First hole band in a continuum model of twisted bilayer WSe₂ at 1.5°, with a 5 meV bias

Take a moiré period of 12.7 nm and a mass of 0.43 mₑ, rounded so that a wave p = (h, j), in reciprocal vectors 60° apart, costs 29|p|² = 29(h² + hj + j²) meV. Summing over g = (1, 0), (−1, 1), (0, −1), and with illustrative couplings, one valley's holes see −10 Σ cos(g·r + 128°) + 2.5 in layer 1 and −10 Σ cos(g·r − 128°) − 2.5 in layer 2. Tunnelling out of layer 2 multiplies by −9 Σ exp(iq·r), over q = (−1/3, −1/3), (2/3, −1/3), (−1/3, 2/3). Bloch vector k has p = k + G + K in layer 1 and k + G − K in layer 2, with K = (1/3, 1/3). G is any reciprocal vector. With bands E₁(k) ≤ E₂(k) ≤ …, bound the first one's width W and the gap Δ = min E₂ − max E₁, and test whether the band is topological.

Bounds not marked as approximate are rounded outwards (lower ones down, upper ones up), scaled squared distances up and margins down. Percentages and bounds on W and Δ come from the printed numbers.

The potential is at least −32.3 and the tunnelling at most 27 in norm, so H ≥ 29|p|² − 59.3. Using that on the waves beyond a cutoff, in the Schur complement, gives a lower matrix to set against Ritz's. At Γ and ±K, combine each wave with its turns by 120°, which takes (1, 0) to (−1, 1), and by 240°, weighted by 1, ωᵐ and ω²ᵐ, with ω = exp(2πi/3). H conserves this rotation index m, and the waves with |p|² ≤ 1/3 give these small matrices:

k | m | layer: diagonal entry | size of coupling | lowest level ≤ | with more waves
Γ | 0 | 1: 29/3 + 2.5 − 10 cos 128° ≈ 18.323; 2: 29/3 − 2.5 − 10 cos 128° ≈ 13.323 | 18 | −2.34 | [−3.21, −3.20]
Γ | 1 | 1: 29/3 + 2.5 − 10 cos 248° ≈ 15.913; 2: 29/3 − 2.5 − 10 cos 248° ≈ 10.913 | 9 | 4.08 | [−0.73, −0.72]
Γ | 2 | 1: 29/3 + 2.5 − 10 cos 8° ≈ 2.264; 2: 29/3 − 2.5 − 10 cos 8° ≈ −2.736 | 9 | −9.57 | [−10.57, −10.56]
K | 0 | 1: 29/3 + 2.5 − 10 cos 128° ≈ 18.32; 2: −2.5 | 9√3 | −10.83 | [−13.66, −13.65]
K | 1 | 1: 29/3 + 2.5 − 10 cos 8° ≈ 2.264 | – | 2.27 | [−4.44, −4.43]
K | 2 | 1: 29/3 + 2.5 − 10 cos 248° ≈ 15.913 | – | 15.92 | [4.81, 4.82]
−K | 0 | 1: 2.5; 2: 29/3 − 2.5 − 10 cos 128° ≈ 13.323 | 9√3 | −8.58 | [−10.84, −10.83]
−K | 1 | 2: 29/3 − 2.5 − 10 cos 8° ≈ −2.736 | – | −2.73 | [−8.74, −8.73]
−K | 2 | 2: 29/3 − 2.5 − 10 cos 248° ≈ 10.913 | – | 10.92 | [2.65, 2.66]

In the whole zone |k| ≤ 1/√3, and one lower matrix serves for all levels below −2 if the omitted waves lie higher:

waves | omitted waves at least | upper − lower for E₁ and E₂ at the corners
24 | 29(√(13/3) − 1/√3)² − 59.3 ≈ 6 | up to about 4.7
42 | 29(√(19/3) − 1/√3)² − 59.3 ≈ 50 | up to about 0.038
72 | 29(√(31/3) − 1/√3)² − 59.3 ≈ 142 | up to about 0.00011

The rotations and a mirror with complex conjugation leave 1/6 of the zone, a triangle with corners Γ = (0, 0), K′ = (2/3, −1/3) and K = (1/3, 1/3) (K′ is equivalent to −K). Cut it into cells, and let μ ≤ E₁ be the lower matrix's least eigenvalue. For any point c, μ − 29|k − c|² is concave in k, so its least value at the corners bounds the whole cell. With rounded entries, four triangles give E₁ ≥ −14.45:

corners | μ there | c | 29 × squared distance to c | least difference
Γ, (1/3, −1/6), (1/6, 1/6) | −10.57, −11.15, −12.29 | (0.21, 0.08) | 1.96, 1.33, 0.17 | −12.53
(1/6, 1/6), (1/3, −1/6), K | −12.29, −11.15, −13.66 | (0.33, 0.17) | 0.79, 3.26, 0.79 | −14.45
(1/3, −1/6), (1/2, 0), K | −11.15, −12.39, −13.66 | (0.33, 0.17) | 3.26, 0.84, 0.79 | −14.45
(1/3, −1/6), K′, (1/2, 0) | −11.15, −10.84, −12.39 | (0.48, −0.06) | 1.41, 1.70, 0.16 | −12.56

From above, freeze each cell's lowest state at its centre. Its energy is convex in k, so the corners prove E₁ ≤ −8.92:

corners | frozen state's energy there
Γ, (1/3, −1/6), (1/6, 1/6) | −9.38, −10.29, −11.16
(1/6, 1/6), (1/3, −1/6), K | −12.13, −8.92, −12.65
(1/3, −1/6), (1/2, 0), K | −8.99, −12.25, −12.58
(1/3, −1/6), K′, (1/2, 0) | −10.36, −9.75, −11.34

E₂ is bounded from below like E₁, after adding to the lower matrix a large multiple of the projector on the centre's lowest state, which has rank one. Conversely, E₁ ≤ −13.6522 at K, E₁ ≥ −10.5657 at Γ and E₂ ≤ −8.7366 at K′, so Δ ≤ 1.8291 and W ≥ 3.0865. The slack is the distance to that, as a share of it. Now bisect the worst cell repeatedly, each half keeping its parent's bound if that is better. Here the corner values and distances aren't rounded.

triangles, at most | min E₁ ≥ | max E₁ ≤ | min E₂ ≥ | W ≤ | slack | time
4 | −14.43 | −8.92 | −9.27 | 5.51 | 79% | 0.2 s
16 | −13.66 | −10.31 | −8.74 | 3.35 | 8.5% | 0.9 s
64 | −13.6568 | −10.5656 | −8.7379 | 3.0912 | 0.15% | 1.5 s

So 3.0865 ≤ W ≤ 3.0912 and 1.8277 ≤ Δ ≤ 1.8291 meV. The band is isolated, with Δ/W ≥ 0.59, and has m = 2, 0 and 0 at Γ, K and −K. Up to sign, their sum is the Chern number modulo 3, so it isn't zero.

As the bias (half of which is added to layer 1, and half taken from the last layer) varies from its 5 meV, these are the lowest state's m and the least margin by which it lies below the next:

bias | Γ | K | −K
0 | 2, by 6.9 | 0, by 5.5 | 0, by 5.5
5 | 2, by 7.3 | 0, by 9.2 | 0, by 2.0
15 | 2, by 9.2 | 0, by 16 | 1, by 3.6
40 | 2, by 12 | 0, by 26 | 1, by 10
80 | 2, by 14 | 0, by 27 | 1, by 14

So bands 1 and 2 touch at −K between 5 and 15.